Is there a complete gap above band 1 of a rectangular lattice with plane group pm?

An atom in the infinite continuum has H = −∇² + V with

V = 2 cos y + 2 sin y + 2.5 cos x cos y.

The coordinates are the phases bᵢ·r of the cell's reciprocal basis, so ∇² = ∂x² + 2∂y², with energies in units of ħ²b₁²/2m. Reciprocal vectors G = (h, j) have integer entries, and |G|² = h² + 2j². Bound Δ = min E₂(k) − max E₁(k), over the whole Brillouin zone of the primitive cell.

Bounds are rounded outwards (lower ones down, upper ones up), and squared distances are rounded up. Percentages and bounds on Δ come from the printed numbers, unless marked “before rounding” or “by slope”.

Term by term V ≥ −(2×1 + 2×1 + 2.5×1) = −6.5, and subdividing the cell proves V ≥ v = −4.93. Treated as separate oscillators (uncertified), the wells give Δ ≈ 1.6.

well at (in units of π) | per primitive cell | V | curvatures κ | quanta √(2κ) | lowest level
(0, 1.13) | 1 | −4.92 | 2.28, 9.85 | 2.14, 4.44 | −1.63
(1, 1.58) | 1 | −2.06 | 0.606, 4.12 | 1.10, 2.87 | −0.08

Symmetry and time reversal leave 1/4 of the zone, a quadrilateral with corners Γ = (0, 0), X = (1/2, 0), Y = (0, 1/2) and S = (1/2, 1/2), where |k|² ≤ 3/4. Plane waves up to a cutoff give upper bounds. On the rest H(k) ≥ d(G) = (|G| − |k|max)² − 4.93. If every d exceeds −0.4, subtracting Σ V|G⟩⟨G|V/(d + 0.4) over them (Schur) gives a lower matrix, whose levels below −0.4 are lower bounds at every k. Where a coarse search puts the edges, the two matrices give:

G² up to | waves | least d | E₁ at S | E₂ at X
4 | 11 | (√6 − 0.866)² − 4.93 ≈ −2.4 | ≤ −1.59, no lower bound | ≤ −0.65, no lower bound
11 | 27 | (√12 − 0.866)² − 4.93 ≈ 1.8 | [−2.11, −1.94] | [−0.92, −0.79]
22 | 51 | (√24 − 0.866)² − 4.93 ≈ 11.3 | [−1.98424, −1.98380] | [−0.81918, −0.81903]
44 | 101 | (√48 − 0.866)² − 4.93 ≈ 31.8 | [−1.98411, −1.98410] | [−0.81912, −0.81911]

With 101 waves, the symmetry points and corners show that Δ ≤ −0.81 + 1.99 = 1.18:

k | levels for V = 0 | E₁ | E₂
Γ | 0, 1 (×2) | [−2.02, −2.01] | [−0.49, −0.48]
X | 1/4 (×2) | [−2.00, −1.99] | [−0.82, −0.81]
Y | 1/2 (×2) | [−2.01, −2.00] | [−0.47, −0.46]
S | 3/4 (×4) | [−1.99, −1.98] | [−0.78, −0.77]

In between, use that H(k) − |k|² is affine in k. Cut the domain into six cells and freeze the lowest state of each centre. Its energy is at least E₁ and convex in k, so the corners prove E₁ ≤ −1.90:

corners | top Ritz value there
Γ, (0, 1/4), (1/4, 1/4) | −1.95, −1.98, −1.95
Γ, X, (1/4, 1/4) | −1.94, −1.91, −1.94
(0, 1/4), Y, (1/4, 1/4) | −1.98, −1.93, −1.95
(1/4, 1/4), Y, S | −1.94, −1.92, −1.90
(1/4, 1/4), X, (1/2, 1/4) | −1.95, −1.93, −1.96
(1/4, 1/4), (1/2, 1/4), S | −1.95, −1.96, −1.91

For E₂, cut the domain afresh, and in each cell add to the lower matrix a large multiple of the projector on the centre's lowest state. That has rank one, so the least eigenvalue μ is still at most E₂. For any point c, μ − |k − c|² is concave in k, so its least value at the corners bounds the whole cell. With rounded entries this gives E₂ ≥ −0.86:

corners | μ there | c | squared distance to c | least difference
Γ, Y, (1/4, 1/4) | −0.50, −0.47, −0.72 | (1/4, 1/4) | 0.19, 0.19, 0 | −0.72
Γ, (1/4, 0), (1/4, 1/4) | −0.51, −0.72, −0.70 | (0.25, 0.1) | 0.09, 0.02, 0.05 | −0.75
(1/4, 0), X, (1/4, 1/4) | −0.72, −0.85, −0.70 | (0.48, 0.02) | 0.06, 0.01, 0.16 | −0.86
(1/4, 1/4), Y, S | −0.70, −0.52, −0.84 | (0.47, 0.47) | 0.15, 0.23, 0.01 | −0.85
(1/4, 1/4), X, (1/2, 1/4) | −0.72, −0.83, −0.81 | (0.5, 0.11) | 0.11, 0.03, 0.04 | −0.86
(1/4, 1/4), (1/2, 1/4), S | −0.72, −0.81, −0.79 | (0.5, 0.36) | 0.09, 0.03, 0.04 | −0.84

Conversely, E₁ ≥ −1.9841055 at S and E₂ ≤ −0.8191140 at X, so Δ ≤ 1.1649915. The slack is the distance to that, as a share of its size. Now bisect the worst cell repeatedly, each half keeping its parent's bound if that is better. Here the corner values and distances aren't rounded. For comparison, the last column uses only that √(E + 4.93) has slope at most 1 in k, with at least as many cells.

cells | max E₁ ≤ | min E₂ ≥ | Δ ≥ | slack | time | Δ ≥, by slope
2 + 2 | −1.72 | −0.96 | 0.76 | 35% | 46 ms | −2.52
6 + 6 | −1.90 | −0.85 | 1.05 | 9.9% | 0.2 s | −0.80
24 + 24 | −1.967 | −0.820 | 1.147 | 1.5% | 0.8 s | 0.18
100 + 100 | −1.98362 | −0.81912 | 1.16450 | 0.042% | 2.7 s | 0.70
400 + 100 | −1.9841042 | −0.8191141 | 1.1649901 | 0.00012% | 4.5 s | 0.96

So 1.1649901 ≤ Δ ≤ 1.1649915, and the gap is complete. Before rounding, the cutoff's uncertainty in the two levels behind the upper bound makes up nearly all of this interval. Discarding the cells whose bounds rule them out puts the maximum within 0.014 of S and the minimum within 0.0014 of X, up to symmetry, so the gap is indirect. The oscillator estimate is about 1.4 times the gap.

The same proof at other depths gives:

V scaled by | max E₁ | min E₂ | Δ
0.25 | [0.20, 0.21] | [0.16, 0.17] | [−0.05, −0.03]
0.5 | [−0.45, −0.44] | [−0.06, −0.05] | [0.38, 0.40]
0.75 | [−1.19, −1.18] | [−0.40, −0.39] | [0.78, 0.80]
1 | [−1.9841055, −1.9841042] | [−0.8191141, −0.8191140] | [1.1649901, 1.1649915]

The gap opens between 0.25 and 0.5 times this depth.